Ground-state bootstrap of coupled anharmonic modes

On the whole of ℝ², with ħ = 1, H = ½(p_x² + p_y²) + V and
  V = 0.1x⁴ + 2y² + 0.25y⁴ − x + 2x²y².
Bound the ground energy E₀ on both sides.

Bounds, including derived ones, are rounded outwards (lower ones down, upper ones up). Widths, growth factors and percentages come from the printed numbers, and keep two significant digits.

The ground state is invariant under y → −y. The partial derivatives of V are
  V_x = 0.4x³ + 4xy² − 1
  V_y = 4x²y + y³ + 4y
Stationarity, ⟨[H, O]⟩ = 0, gives
  O = xp_x: ⟨p_x²⟩ = 0.4⟨x⁴⟩ + 4⟨x²y²⟩ − ⟨x⟩
  O = yp_y: ⟨p_y²⟩ = 4⟨x²y²⟩ + ⟨y⁴⟩ + 4⟨y²⟩
  O = p_x: 0.4⟨x³⟩ + 4⟨xy²⟩ − 1 = 0
So E₀ = ⟨ε⟩, with ε = 0.3x⁴ + 6x²y² + 0.75y⁴ + 4y² − 1.5x.

Every state has ⟨O†O⟩ ≥ 0, and the ground state also has ⟨O†[H, O]⟩ ≥ 0, as O cannot lower its energy. For O = ∂_x + W, with a polynomial W, these are ⟨P⟩ ≥ 0 and ⟨N⟩ ≥ 0, where
  P = xV_x + W² − W_x, N = ½V_xx − 2WV_x + 0.5|∇W|², and likewise in the other variables.

From below:
  O = ∂_x − 0.69 + 0.56x + 0.27x² + 0.43y²: P₁ = 0.4729x⁴ + 4.2322x²y² + 0.1849y⁴ + 0.3024x³ + 0.4816xy² − 0.059x² − 0.5934y² − 2.3128x − 0.0839
  O = ∂_y + 1.9y + 0.84xy: P₂ = 4.7056x²y² + y⁴ + 3.192xy² + 7.61y² − 0.84x − 1.9
  ε − 0.5P₁ − 0.5P₂ = 0.06355x⁴ + 1.5311x²y² + 0.15755y⁴ − 0.1512x³ − 1.8368xy² + 0.0295x² + 0.4917y² + 0.0764x + 0.99195
This equals 0.97 + Σ vᵀGv, where the positive pivots of G's Gaussian elimination show that it is a sum of squares:
  v = (y², x², x, 1), G = [0.15755, 0.06555, −0.0784, −0.03415; 0.06555, 0.06355, −0.0756, −0.032; −0.0784, −0.0756, 0.0935, 0.0382; −0.03415, −0.032, 0.0382, 0.02195], pivots ≈ 0.16, 0.036, 0.0036, 0.0058
  v = (xy, y), G = [1.4, −0.84; −0.84, 0.56], pivots ≈ 1.4, 0.056
Hence E₀ ≥ 0.97.

From above:
  O = ∂_x + 1.7x: N₃ = −1.36x⁴ − 13.6x²y² + 0.6x² + 2y² + 3.4x + 1.445
  O = ∂_y + 3.3y: N₄ = −26.4x²y² − 6.6y⁴ + 2x² − 24.9y² + 7.445
  −ε − 0.35N₃ − 0.17N₄ − 0.46V_x = 0.176x⁴ + 3.248x²y² + 0.372y⁴ − 0.184x³ − 1.84xy² − 0.55x² − 0.467y² + 0.31x − 1.3114
This equals −1.84 + Σ vᵀGv:
  v = (y², x², x, 1), G = [0.372, 0.224, −0.12, −0.3935; 0.224, 0.176, −0.092, −0.3; −0.12, −0.092, 0.05, 0.155; −0.3935, −0.3, 0.155, 0.5286], pivots ≈ 0.37, 0.041, 0.0018, 0.013
  v = (xy, y), G = [2.8, −0.8; −0.8, 0.32], pivots ≈ 2.8, 0.091
Hence E₀ ≤ 1.84.

Give weight 1 to x and y and weight 2 to each momentum. Both conditions, for all O up to a total weight, and stationarity, for products of two such O, form a semidefinite program in the moments. Its least and greatest ⟨H⟩ bound E₀, and its duals are checked exactly. The width between the bounds is relative to the zero-point energy, E₀ − min V ≈ 2.18.

constraints | free moments | lower | upper | width | seconds
⟨V⟩ with position moments only | 8 | −1.0180 | none | — | 0.02
weight 2, without ⟨O†[H, O]⟩ ≥ 0 | 7 | 1.00 | none | — | 0.03
weight 2 (8 operators) | 10 | 1.00 | 1.74 | 0.34 | 0.04
weight 3 (16 operators) | 20 | 1.1591 | 1.177 | 0.0082 | 0.07
weight 4 (30 operators) | 30 | 1.163900 | 1.16416 | 1.2×10⁻⁴ | 0.1
weight 5 (50 operators) | 48 | 1.16392494 | 1.16392518 | 1.1×10⁻⁷ | 0.6

Trial states give E₀ ≤ 1.193 (Hartree product) and E₀ ≤ 1.16392498 (44 oscillator states a variable). The bootstrap's upper bound passes the first at weight 3.

With constraints left out at weight 4, each bound's distance from the opposite end of the best interval, [1.16392494, 1.16392498], grows by the factor in brackets:

restriction | lower | upper
no product of two momenta | 1.163828 (×3.9) | 1.16463 (×3.0)
no O above weight 2 mixes variables | 1.152 (×480) | 1.199 (×150)
⟨O†[H, O]⟩ ≥ 0 only to weight 3, stationarity kept | 1.1617 (×89) | 1.177 (×56)
no O of weight 4 acts on x | 1.16300 (×37) | 1.1733 (×40)
no O of weight 4 acts on y | 1.16308 (×34) | 1.1728 (×38)

The same constraints bound other means. The further columns are uncertified.

mean of | certified at weight 4 | a loose optimum at weight 2, without ⟨O†[H, O]⟩ ≥ 0 | Hartree product state
x | [0.75565, 0.75626] | 0.61 | 0.74
x² | [0.96781, 0.96830] | 0.93 | 0.93
y² | [0.18147, 0.18160] | 0.20 | 0.17
x²y² | [0.14734, 0.14757] | 0.076 | 0.16
x⁴ | [2.0387, 2.0402] | 1.89 | 1.88
p_x² | [0.64934, 0.64995] | 0.45 | 0.66

The variance of x is at least 0.395, so the dipole sum rule makes its polarizability at least 4 × 0.395² ≥ 0.624. A Gaussian with variances 0.37 and 0.17, centred at (0.73, 0), gives E₀ ≤ 1.1996, above the best upper bound by 1.6% of the zero-point energy. The harmonic approximation min V + ½Σω, with min V ≈ −1.018 and ω ≈ 1.49, 3.37, gives 1.412, which is provably too high.